Ten impenetrable particles of unequal masses

Point particles of masses 1, 6, 1, 2, 6, 2, 6, 2, 6 and 6 keep that order in a hard box of length 1. H = −Σ(1/mᵢ)∂ᵢ², and ψ vanishes at every contact, so this is a billiard in a 10-simplex. Bound its ground energy E, in units of π².

Bounds are rounded outwards (lower ones down, upper ones up). Percentages come from the printed bounds.

Equal masses m are free fermions with E = 385/m, and adding mass lowers E, so 385/6 ≤ E ≤ 385.

Let s₀, …, s₁₀ be the gaps. Their product φ is positive, and its local energy Hφ/φ, whose minimum is a lower bound (Barta), is 2/(s₀s₁) + 1/(3s₁s₂) + 2/(s₂s₃) + 1/(s₃s₄) + 1/(3s₄s₅) + 1/(s₅s₆) + 1/(3s₆s₇) + 1/(s₇s₈) + 1/(3s₈s₉) + 1/(3s₉s₁₀). Apply AM–GM with the weights (8, 1, 7, 4, 2, 5, 2, 5, 2, 4)/40. The resulting monomial is least at s = (8, 9, 8, 11, 6, 7, 7, 7, 7, 6, 4)/80, so π²E ≥ 8×40³/(4⁴·6¹³·7³⁵·8²⁸·9⁹·10¹⁰·11¹¹·12⁶·24⁴)^(1/40), or E ≥ 95.33.

Dropping the kinetic energy of every (k + 1)-th particle turns it into a wall that may stand anywhere. A block between walls costs e/length², and by Hölder the blocks together cost at least (Σ∛e)³. Unequal blocks are triangles and tetrahedra, certified by finite elements. Their e and all cube roots are rounded down.

k | frozen particles | blocks' masses and e | cost
1 | 1, 3, 5, 7, 9 | (6) 1/6; (2) 1/2; (2) 1/2; (2) 1/2; (6) 1/6 | (0.550 + 0.793 + 0.793 + 0.793 + 0.550)³ ≥ 42.10
1 | 2, 4, 6, 8, 10 | (1) 1; (1) 1; (6) 1/6; (6) 1/6; (6) 1/6 | (1 + 1 + 0.550 + 0.550 + 0.550)³ ≥ 48.62
2 | 1, 4, 7, 10 | (6, 1) 2.475; (6, 2) 1.555; (2, 6) 1.555 | (1.352 + 1.158 + 1.158)³ ≥ 49.35
2 | 2, 5, 8 | (1) 1; (1, 2) 3.643; (2, 6) 1.555; (6, 6) 5/6 | (1 + 1.538 + 1.158 + 0.941)³ ≥ 99.70
2 | 3, 6, 9 | (1, 6) 2.475; (2, 6) 1.555; (6, 2) 1.555; (6) 1/6 | (1.352 + 1.158 + 1.158 + 0.550)³ ≥ 75.04
3 | 1, 5, 9 | (6, 1, 2) 6.729; (2, 6, 2) 5.418; (6) 1/6 | (1.887 + 1.756 + 0.550)³ ≥ 73.71
3 | 2, 6, 10 | (1) 1; (1, 2, 6) 6.832; (6, 2, 6) 3.514 | (1 + 1.897 + 1.520)³ ≥ 86.17
3 | 3, 7 | (1, 6) 2.475; (2, 6, 2) 5.418; (2, 6, 6) 3.665 | (1.352 + 1.756 + 1.541)³ ≥ 100.4
3 | 4, 8 | (1, 6, 1) 9.806; (6, 2, 6) 3.514; (6, 6) 5/6 | (2.140 + 1.520 + 0.941)³ ≥ 97.39

Each particle moves in k of its k + 1 rows, so E ≥ 42.10 + 48.62 ≥ 90.72, E ≥ (49.35 + 99.70 + 75.04)/2 ≥ 112.0 and E ≥ (73.71 + 86.17 + 100.4 + 97.39)/3 ≥ 119.2. From above, try Πsᵃ, with a power a for each gap.

gap | adjacent Σ1/m | a | Σ(1/m)/(2a − 1) | mean s
s₀ | 1 | 7/4 | 2/5 | 4.5/45 = 0.100
s₁ | 1 + 1/6 = 7/6 | 7/4 | 7/15 | 4.5/45 = 0.100
s₂ | 1/6 + 1 = 7/6 | 7/4 | 7/15 | 4.5/45 = 0.100
s₃ | 1 + 1/2 = 3/2 | 2 | 1/2 | 5/45 = 0.111
s₄ | 1/2 + 1/6 = 2/3 | 3/2 | 1/3 | 4/45 = 0.089
s₅ | 1/6 + 1/2 = 2/3 | 3/2 | 1/3 | 4/45 = 0.089
s₆ | 1/2 + 1/6 = 2/3 | 3/2 | 1/3 | 4/45 = 0.089
s₇ | 1/6 + 1/2 = 2/3 | 3/2 | 1/3 | 4/45 = 0.089
s₈ | 1/2 + 1/6 = 2/3 | 3/2 | 1/3 | 4/45 = 0.089
s₉ | 1/6 + 1/6 = 1/3 | 5/4 | 2/9 | 3.5/45 = 0.078
s₁₀ | 1/6 | 1 | 1/6 | 3/45 = 0.067

With Σ(2a + 1) = 45 and the fourth column's sum, Dirichlet's integral gives π²E ≤ 44×43×(35/9)/4. A polynomial factor improves on it:

degree | terms | E ≤ | excess over 119.2 | time
0 | 1 | 186.4 | 56% | 9 ms
1 | 11 | 183.6 | 54% | 10 ms
2 | 66 | 168.8 | 42% | 20 ms
3 | 286 | 164.2 | 38% | 0.2 s

So 119.2 ≤ E ≤ 164.2, where the lower bound is that of k = 3. The last trial state has the mean gaps (0.100, 0.105, 0.107, 0.117, 0.090, 0.088, 0.088, 0.088, 0.088, 0.071, 0.058).